Is there a complete gap above band 4 of a tetragonal lattice with space group P4₂2₁2?

An atom in the infinite continuum has H = −∇² + V with

V = −1.5 (cos x cos z + cos y cos z) − 5 sin x sin y cos z + 2 (cos 2x sin z − cos 2y sin z).

The coordinates are the phases bᵢ·r of the cell's reciprocal basis, so ∇² = ∂x² + ∂y² + 1.5∂z², with energies in units of ħ²b₁²/2m. Reciprocal vectors G = (h, j, l) have integer entries, and |G|² = h² + j² + 1.5l². Bound Δ = min E₅(k) − max E₄(k), over the whole Brillouin zone of the primitive cell.

Bounds are rounded outwards (lower ones down, upper ones up), and squared distances are rounded up. Percentages and bounds on Δ come from the printed numbers, unless marked “before rounding” or “by slope”.

Term by term V ≥ −(1.5×2 + 5×1 + 2×2) = −12, and subdividing the cell proves V ≥ v = −5.46. Treated as separate oscillators (uncertified), the wells give Δ ≈ 2.3.

well at (in units of π) | per primitive cell | V | curvatures κ | quanta √(2κ) | lowest level
(0.40, 0.40, 0) | 4 | −5.45 | 2.62, 4.55, 11.0 | 2.29, 3.02, 4.69 | −0.45

Symmetry and time reversal leave 1/16 of the zone, a polyhedron with corners Γ = (0, 0, 0), X = (1/2, 0, 0), Z = (0, 0, 1/2), M = (1/2, 1/2, 0), R = (1/2, 0, 1/2) and A = (1/2, 1/2, 1/2), where |k|² ≤ 7/8. Plane waves up to a cutoff give upper bounds. On the rest H(k) ≥ d(G) = (|G| − |k|max)² − 5.46. If every d exceeds 0.4, subtracting Σ V|G⟩⟨G|V/(d − 0.4) over them (Schur) gives a lower matrix, whose levels below 0.4 are lower bounds at every k. Where a coarse search puts the edges, the two matrices give:

G² up to | waves | least d | E₄ at Z | E₅ at Γ
4 | 31 | (√5 − 0.935)² − 5.46 ≈ −3.8 | ≤ −0.15, no lower bound | ≤ 0.72, no lower bound
7 | 73 | (√8 − 0.935)² − 5.46 ≈ −1.9 | ≤ −0.79, no lower bound | ≤ 0.19, no lower bound
11.5 | 153 | (√13 − 0.935)² − 5.46 ≈ 1.7 | [−1.14, −0.87] | [−0.03, 0.11]
18.5 | 291 | (√19 − 0.935)² − 5.46 ≈ 6.3 | [−0.939, −0.926] | [0.063, 0.088]
25 | 425 | (√26 − 0.935)² − 5.46 ≈ 11.9 | [−0.9321, −0.9305] | [0.07919, 0.07999]

With 425 waves, the symmetry points and corners show that Δ ≤ 0.08 + 0.94 = 1.02:

k | levels for V = 0 | lower bands, roughly | E₄ | E₅
Γ | 0, 1 (×4) | −1.5, −1.1, −1.0 | [−1.06, −1.04] | [0.07, 0.08]
X | 1/4 (×2), 5/4 (×4) | −1.4, −1.4, −1.0 | [−1.04, −1.02] | [0.14, 0.15]
Z | 3/8 (×2), 11/8 (×8) | −1.3, −1.3, −1.1 | [−0.94, −0.93] | [0.09, 0.11]
M | 1/2 (×4), 2 (×8) | −1.3, −1.3, −1.1 | [−1.13, −1.12] | [0.30, 0.31]
R | 5/8 (×4), 13/8 (×8) | −1.3, −1.3, −1.1 | [−1.08, −1.07] | [0.26, 0.27]
A | 7/8 (×8) | −1.3, −1.3, −1.1 | [−1.11, −1.10] | [0.16, 0.18]

In between, use that H(k) − |k|² is affine in k. Cut the domain into eight cells and freeze the four lowest states of each centre. Their top Ritz value is at least E₄ and convex in k, so the corners prove E₄ ≤ −0.79, as the two worst cells each keep the better bound that the same test gave on a larger cell, from which they were cut:

corners (worst 6 cells) | top Ritz value there | bound kept from a larger cell
Γ, Z, (1/4, 0, 1/4), (1/4, 1/4, 1/4) | −0.90, −0.77, −0.96, −0.94 | −0.79 on Γ, Z, R, (1/4, 1/4, 1/4)
(1/4, 0, 1/4), Z, R, (1/4, 1/4, 1/4) | −0.96, −0.78, −0.94, −0.94 | −0.79 on Γ, Z, R, (1/4, 1/4, 1/4)
(1/4, 1/4, 1/4), X, R, A | −0.97, −0.79, −0.94, −0.92 | –
(1/4, 1/4, 1/4), Z, R, (1/4, 1/4, 1/2) | −0.94, −0.79, −0.94, −0.98 | –
Γ, X, M, (1/4, 1/4, 1/4) | −0.81, −0.89, −0.90, −0.96 | –
Γ, X, R, (1/4, 1/4, 1/4) | −0.81, −0.89, −0.82, −0.96 | –

For E₅, cut the domain afresh, and in each cell add to the lower matrix a large multiple of the projector on the centre's four lowest states. That has rank four, so the least eigenvalue μ is still at most E₅. For any point c, μ − |k − c|² is concave in k, so its least value at the corners bounds the whole cell. With rounded entries this gives E₅ ≥ −0.15:

corners (worst 6 cells) | μ there | c | squared distance to c | least difference
Γ, X, R, (1/4, 1/4, 1/4) | −0.04, 0.09, 0.10, 0.09 | (0.19, 0, 0.19) | 0.10, 0.16, 0.25, 0.08 | −0.15
(1/4, 1/4, 1/4), X, R, A | 0.10, 0.05, 0.18, 0.01 | (0.5, 0.27, 0.27) | 0.07, 0.19, 0.16, 0.14 | −0.14
Γ, Z, R, (1/4, 1/4, 1/4) | 0.02, 0.02, 0.12, 0.11 | (0.15, 0, 0.25) | 0.12, 0.12, 0.22, 0.08 | −0.10
Γ, X, M, (1/4, 1/4, 1/4) | −0.03, 0.04, 0.15, 0.11 | (0.18, 0.14, 0) | 0.06, 0.13, 0.24, 0.12 | −0.09
(1/4, 1/4, 1/4), Z, R, (1/4, 1/4, 1/2) | 0.10, −0.01, 0.20, 0.08 | (0.06, 0.06, 0.44) | 0.13, 0.02, 0.21, 0.08 | −0.03
(1/4, 1/4, 1/4), X, M, (1/2, 1/4, 1/4) | 0.11, 0.04, 0.24, 0.15 | (0.42, 0.08, 0.08) | 0.11, 0.03, 0.20, 0.08 | 0.00

Conversely, E₄ ≥ −0.9321 at Z and E₅ ≤ 0.07999 at Γ, so Δ ≤ 1.01209. The slack is the distance to that, as a share of its size. Now bisect the worst cell repeatedly, each half keeping its parent's bound if that is better. Here the corner values and distances aren't rounded. For comparison, the last column uses only that √(E + 5.46) has slope at most 1 in k, with at least as many cells.

cells | max E₄ ≤ | min E₅ ≥ | Δ ≥ | slack | time | Δ ≥, by slope
3 + 3 | −0.63 | −0.30 | 0.33 | 67% | 1.4 s | −3.70
8 + 8 | −0.79 | −0.13 | 0.66 | 35% | 5.9 s | −2.63
40 + 40 | −0.919 | 0.047 | 0.966 | 4.6% | 28 s | −1.11
200 + 200 | −0.9305 | 0.0791 | 1.0096 | 0.25% | 140 s | −0.09

So 1.0096 ≤ Δ ≤ 1.01209, and the gap is complete. Before rounding, the cutoff's uncertainty in the two levels behind the upper bound makes up nearly all of this interval. The cells that could still hold the edges are too spread out to locate them. The oscillator estimate is about 2.3 times the gap.

The same proof at other depths gives:

V scaled by | max E₄ | min E₅ | Δ
0.25 | [1.05, 1.07] | [0.93, 0.94] | [−0.14, −0.11]
0.5 | [0.52, 0.53] | [0.76, 0.78] | [0.23, 0.26]
0.75 | [−0.16, −0.15] | [0.48, 0.49] | [0.63, 0.65]
1 | [−0.9321, −0.9305] | [0.0791, 0.07999] | [1.0096, 1.01209]

The gap opens between 0.25 and 0.5 times this depth.